A moment hierarchy for Cr₁₂Ni₈ as a cuboctahedron with capped triangles

Sites 1, 3, 5, 7, 9, 12, 16, 18 are Ni²⁺ (s = 1); sites 2, 4, 6, 8, 10, 11, 13, 14, 15, 17, 19, 20 are Cr³⁺ (s = 3/2). H = Σ J Sᵢ·Sⱼ over 48 bonds (model values, cm⁻¹):
J = 16 on the path 1–2–…–10, the path 15–16–…–19, 1–13, 1–14, 3–19, 5–11, 7–20, 9–15, 10–12, 11–12, 12–13, 14–16, 18–20
J = 6 on 2–4, 2–13, 2–14, 2–19, 4–6, 4–11, 4–19, 6–8, 6–11, 6–20, 8–10, 8–15, 8–20, 10–11, 10–13, 10–15, 11–13, 13–14, 14–15, 14–17, 15–17, 17–19, 17–20, 19–20
It has 1.1×10¹¹ states and 48 site symmetries. Enclose its ground-state energy E₀.

Bounds are rounded outwards (lower ones down, upper ones up). Gaps and percentages come from the printed bounds.

Luttinger–Tisza. As a matrix, J + diag(μ) ⪰ 0 for μ = 42.7 on {1,3,5,7,9,12,16,18} and 12 on {2,4,6,8,10,11,13,14,15,17,19,20}. Then H + ½Σ μSᵢ² is a sum of squares, and E₀ ≥ −½Σ μ s(s+1) = −½(8×42.7×2 + 12×12×3.75) ≥ −611.60. With s² instead, unentangled states have ⟨H⟩ ≥ −332.80.

Or split H into solvable pieces and their symmetry images, and add up the minima. S(A) sums the spins on the sites A:
  10 S₁·S(2,13,14) ≥ −10×1×(9/2 + 1) = −55 [8 images]
  3 S(1,2,13,14)² ≥ 3×(1/2)×(3/2) = 2.25 [8 images]
Pairs in several pieces get their full J: 10 + 6 = 16 on 1–2 (and pairs equivalent by symmetry). Subtract the squares' s(s+1) terms, 24×2 + 72×3.75 = 318. So E₀ ≥ −8×55 + 8×2.25 − 318 = −740.

Matrix-product states of spin 0 keeping 10, 30, 100 and 300 multiplets (49 s) certify E₀ ≤ −470.27, −478.57, −483.84 and −486.49. From below, minimize ⟨H⟩ over moments that obey ⟨O†O⟩ ≥ 0 for O in a growing span of operators, and two commutator conditions that any ground state meets. Quadratics are Sᵢ·Sⱼ, Sᵢ×Sⱼ and the symmetric traceless tensors SᵢᵃSⱼᵇ (also with i = j). Gaps are relative to the best trial energy, −486.49:
  the identity and the 20 spins, which is Luttinger–Tisza with the best μ (10 moments, <0.1 s): E₀ ≥ −611.34, gap 26%
  + quadratics on the 48 bonds (128 moments, 0.2 s): E₀ ≥ −510.67, gap 5.0%
  + quadratics on 144 pairs within distance 2 (434 moments, 1 s): E₀ ≥ −510.66, gap 5.0%
  + quadratics on all 190 pairs (474 moments, 2 s): E₀ ≥ −510.57, gap 4.9%
  + ⟨[H, Sᵢ·Sⱼ×Sₖ]⟩ = 0 (474 moments, 1 s): E₀ ≥ −510.56, gap 4.9%
  + ⟨[O†, [H, O]]⟩ ≥ 0 (474 moments, 5 s): E₀ ≥ −509.20, gap 4.7%
  + Sᵢ(Sⱼ·Sₖ) and Sᵢ·Sⱼ×Sₖ on connected sites (3267 moments, 35 s): E₀ ≥ −500.04, gap 2.8%
So −25.002 ≤ E₀/20 ≤ −24.324. Entanglement gains at least −332.8 + 486.49 = 153.69 cm⁻¹, and the enclosure's width, 13.55, is 8.8% of that.

The quadratics gain 100.77 in reaching −510.57. That bound falls to −534.12 (23% of the gain lost) without Sᵢ·Sⱼ, falls to −589.74 (79% of the gain lost) without Sᵢ×Sⱼ and falls to −510.62 (under 1% of the gain lost) without the tensors.

Uncertified mean ⟨Sᵢ·Sⱼ⟩ in the last relaxation (trial state in brackets), for 160 of the 190 pairs:
  distance 1: −1.14 (−1.17) on 24 pairs like 1–2, −0.44 (−0.26) on 24 pairs like 2–4
  distance 2: 0.26 (0.13) on 12 pairs like 1–3, 0.13 (0.30) on 48 pairs like 1–4, 0.12 (0.05) on 24 pairs like 2–6, −0.19 (−0.91) on 12 pairs like 2–11
  distance 3: −0.09 (−0.14) on 12 pairs like 1–5
  distance 4: −0.06 (0.11) on 4 pairs like 1–7
The pieces' gap of 52% arises as the trial state's unrounded correlations give 10 S₁·S(2,13,14) ≈ −35 against −55 and 3 S(1,2,13,14)² ≈ 14 against 2.25.

With ⟨H⟩ at most the trial energy, quadratics and commutators certify that in any ground state ⟨Sᵢ·Sⱼ⟩, averaged over the 24 pairs like 2–4, is in [−0.92, 0.33], which leaves its sign open. Likewise S(S+1) ≤ 33.1, so the total spin is at most 5.